Three qubits on a triangle with XY exchange, and one mode with transverse coupling

With Pauli matrices X, Y, Z and an untruncated oscillator a, in units of a's quantum,
H = 0.5(Z₁ + Z₂ + Z₃) − 0.25(X₁X₂ + Y₁Y₂ + X₁X₃ + Y₁Y₃ + X₂X₃ + Y₂Y₃) + a†a + 0.4(X₁ + X₂ + X₃)(a + a†).
Bound the ground energy E from below, by sums of squares and by constraints on the ground state's moments.

Bounds are rounded outwards (lower ones down, upper ones up). Gaps and percentages come from the printed numbers, unless stated otherwise.

H is real and commutes with Z₁Z₂Z₃(−1)^(a†a) and permutations of the qubits. A Ritz state with up to 12 quanta gives E ≤ −2.51219, which is S ≈ 1.01 below the uncoupled level at −1.500. Dropping the square A†A with A = 0.4(X₁ + X₂ + X₃) + a leaves −0.48 + 0.5(Z₁ + Z₂ + Z₃) − 0.57(X₁X₂ + X₁X₃ + X₂X₃) − 0.25(Y₁Y₂ + Y₁Y₃ + Y₂Y₃), so E ≥ −2.7026, a gap of 0.19 S.

Any other squares A†A may be dropped too, if what remains acts on the qubits alone. Letting A combine a, a† and qubit operators of the same symmetry gives −2.5561, closing 77% of that gap. Further terms in A, the best pair first, with the runners-up in brackets:
(Y₁Y₂a + Y₁Y₃a + Y₂Y₃a) and (Y₁Y₂a† + Y₁Y₃a† + Y₂Y₃a†): −2.5251, 93% closed (in their place, the pair with Z₁Z₂Z₃a would reach about −2.5289 and that with (Z₁Z₂a + Z₁Z₃a + Z₂Z₃a) −2.5384).
(X₁X₂a + X₁X₃a + X₂X₃a) and (X₁X₂a† + X₁X₃a† + X₂X₃a†): −2.5223, 95% closed (in their place, the pair with (Z₁Z₂a + Z₁Z₃a + Z₂Z₃a) would reach about −2.5223 and that with (X₁X₂Z₃a + X₁Z₂X₃a + Z₁X₂X₃a) −2.5250).
(Z₁a + Z₂a + Z₃a) and (Z₁a† + Z₂a† + Z₃a†): −2.5180, 97% closed (in their place, the pair with (i(X₁Y₂a + Y₁X₂a + X₁Y₃a + Y₁X₃a + X₂Y₃a + Y₂X₃a)) would reach about −2.5198 and that with (X₁X₂Z₃a + X₁Z₂X₃a + Z₁X₂X₃a) −2.5217).
(X₁X₂Z₃a + X₁Z₂X₃a + Z₁X₂X₃a) and (X₁X₂Z₃a† + X₁Z₂X₃a† + Z₁X₂X₃a†): −2.5170, 97% closed (in their place, the pair with (i(X₁Y₂a + Y₁X₂a + X₁Y₃a + Y₁X₃a + X₂Y₃a + Y₂X₃a)) would reach about −2.5172 and that with (i(X₁Y₂Z₃a + X₁Z₂Y₃a + Y₁X₂Z₃a + Y₁Z₂X₃a + Z₁X₂Y₃a + Z₁Y₂X₃a)) −2.5173).

Allowing every A that is linear in the oscillator is the same as minimizing ⟨H⟩ over moments of degree 2 with all ⟨A†A⟩ ≥ 0, and gives −2.5170. An eigenstate also has ⟨[H, O]⟩ = 0, which that optimum violates. Of the most violated cases, these four gain most, with shares from unrounded bounds:
[H, X₁Z₂a] = −0.4Z₂ − 0.4iX₁Y₂ − 0.4X₁Z₂X₃ + 0.5iY₂a − X₁Z₂a + iY₁Z₂a − 0.5i(X₁X₂Y₃a − X₁Y₂X₃a − Z₁Z₂Y₃a) − 0.8i(X₁Y₂a² + X₁Y₂a†a) has the mean −0.072. Imposed alone, it closes 28% of what is left.
[H, X₁Y₂Y₃a] = −0.4Y₂Y₃ + 0.4i(X₁Y₂Z₃ + X₁Z₂Y₃) + 0.5i(Z₁Y₂a + Z₁Y₃a − Y₂Z₃a − Z₂Y₃a) − i(X₁X₂Y₃a + X₁Y₂X₃a − Y₁Y₂Y₃a) − X₁Y₂Y₃a + 0.8i(X₁Y₂Z₃a² + X₁Y₂Z₃a†a + X₁Z₂Y₃a² + X₁Z₂Y₃a†a) has the mean 0.10. Imposed alone, it closes 28% of what is left.
[H, X₁X₂X₃a] = −0.4(X₁X₂ + X₁X₃ + X₂X₃) − X₁X₂X₃a + i(X₁X₂Y₃a + X₁Y₂X₃a + Y₁X₂X₃a) has the mean −0.055. Imposed alone, it closes 19% of what is left.
[H, iX₁X₂Y₃a] = −0.4i(X₁Y₃ + X₂Y₃) − 0.4X₁X₂Z₃ − 0.5(X₁Z₂a + Z₁X₂a − X₁Z₃a − X₂Z₃a) + X₁X₂X₃a − X₁Y₂Y₃a − Y₁X₂Y₃a − iX₁X₂Y₃a − 0.8(X₁X₂Z₃a² + X₁X₂Z₃a†a) has the mean 0.10. Imposed alone, it closes 16% of what is left.
A ground state has ⟨O†[H, O]⟩ ≥ 0 as well, since O cannot lower its energy. One case limits the fourth moment:
O = a²: ⟨0.8(X₁a†²a + X₂a†²a + X₃a†²a) + 2a†²a²⟩ ≤ 0.

In the table O runs over the products whose commutator fits the degree, and ⟨Oᵢ†[H, Oⱼ]⟩ is a positive matrix. A row keeps the bound from a subset of its constraints if that came out higher.
constraints | moments | lower bound | gap/S | time
degree 2: squares | 35 | −2.5170 | 0.0048 | 10 ms
and [H, O] | 35 | −2.51264 | 4.5e-4 | 20 ms
and O†[H, O] | 35 | −2.51260* | 4.1e-4 | 0.1 s
degree 4: squares alone | 83 | −2.5170 | 0.0048 | 70 ms
and O†[H, O] for O = a² | 83 | −2.5134 | 0.0012 | 40 ms
and [H, O] | 83 | −2.51232 | 1.3e-4 | 50 ms
and O†[H, O] | 83 | −2.51232* | 1.3e-4 | 1 s
*Proved, but the solver was too inaccurate to tell whether these constraints give more.
Squares of degree 4 alone gain nothing, as their quartic terms cannot cancel. The solver's residuals are bounded with the ground state's ‖aᵏψ‖ ≤ 1.2ᵏ, which follows from taking those powers for O. Maximizing ⟨H⟩ under the last row's constraints gives E ≤ −2.51152 with no trial state.

With ⟨H⟩ held below the Ritz bound, the sixth row encloses these moments of the equal mixture of ground states:
moment | first row's optimum (uncertified) | proved
⟨Z₁⟩ | −0.315 | [−0.328, −0.326]
⟨X₁X₂⟩ | 0.863 | [0.8517, 0.8521]
⟨Y₁Y₂⟩ | 0.191 | [0.168, 0.171]
⟨X₁a⟩ | −1.014 | [−1.008, −1.005]
⟨a²⟩ | 1.217 | [1.207, 1.209]
⟨a†a⟩ | 1.179 | [1.158, 1.162]